The second P° level of four bosons on a centre of charge 16, from its neighbours in Z

Four identical spinless bosons of unit mass and charge −1 move around a fixed charge Z = 16. In the continuum and in atomic units, H = Σᵢ(pᵢ²/2 − 16/rᵢ) + Σᵢ<ⱼ 1/rᵢⱼ. The sector P° has L = 1 and odd parity, with multiplets at E₁ ≤ E₂ ≤ …. Separate calculations give lower bounds on Y = E₁ + E₂ for two other values of the attracting charge Z, and for each two orthonormal trial states whose sums have kinetic energy at most T, ⟨Σ1/rᵢ⟩ at least A and repulsion at most B:
Z | Y ≥ | T | A | B
10 | −272.8095 | 272.8043 | 58.7457 | 41.8487
18 | −946.3175 | 946.3087 | 109.6314 | 80.7481
For Z = 16 it's also known that −375.7235 ≤ E₁ ≤ −375.6335.
What do these prove about E₂ at Z = 16, with no new integrals?

Bounds are rounded outwards (lower ones down, upper ones up), with square roots rounded up, and Y/Z² and levels without repulsion down. Gaps come from the printed bounds.

E₂ isn't a minimum over states, but by Ky Fan's principle Y is a minimum over orthonormal pairs (in one component of each multiplet), so each row gives an upper bound T − 16A + B. Shrinking all lengths by s makes that s²T − s(16A − B), whose least value is −(16A − B)²/(4T).
From Z = 10: 16A − B = 898.0825, so Y ≤ −625.2782 as it stands, and Y ≤ −739.1307 at s ≈ 1.6460.
From Z = 18: 16A − B = 1673.3543, so Y ≤ −727.0456 as it stands, and Y ≤ −739.7466 at s ≈ 0.8841.

Without repulsion the sector begins with 1s³2p at −416; 1s³3p at −398.2223, so Y ≥ −(229/72)Z² ≥ −814.2223. Gaps below are measured from −739.7466, relative to the 74.4757 between these two.

1. In lengths 1/Z, H/Z² has a unit attracting charge and a positive repulsion of strength 1/Z. So Y/Z² can only rise as Z falls, and Y ≥ (8/9)² × (−946.3175) ≥ −747.7077, a gap of 11%.
2. A minimum of linear functions of Z is concave, and lies above its chords. As 16 = (1/4)·10 + (3/4)·18, Y ≥ (1/4)(−272.8095) + (3/4)(−946.3175) ≥ −777.9405, a gap of 51%. Even −(229/72)Z² alone would lose (229/72) × 6 × 2 = 38.2 to this chord, against the 38.2 lost here.
3. Likewise Y/Z² is concave in 1/Z. As 1/16 = (5/32)/10 + (27/32)/18, Y ≥ 256[(5/32)(−2.7280950) + (27/32)(−2.9207331)] ≥ −740.0022, a gap of 0.34%.
4. By the dilation above, √(−Y) is a maximum of the linear functions (ZA − B)/(2√T), so it's convex in Z. Then √(−Y) ≤ (1/4) × 16.516946 + (3/4) × 30.762274, and Y ≥ −739.8913, a gap of 0.19%.
5. Its slope never exceeds the limit √(229/72), so Z = 10 alone gives √(−Y) ≤ 16.516946 + 6 × 1.783412, and Y ≥ −740.7879, a gap of 1.4%.

Thus −739.8913 ≤ Y ≤ −739.7466, by step 4. Subtracting the opposite bounds on E₁ gives −364.2578 ≤ E₂ ≤ −364.0231, and E₂ − E₁ ≥ 11.3757. Uncertified, an interpolation of separate variational energies at Z = 4, 6, 10 and 18 gives Y ≈ −739.7678, and step 4 with those energies as inputs gives −739.8833. So of the gap of 0.1447, about 0.0212 is in the borrowed trial states, 0.1155 in the chord and 0.0080 in the given lower bounds.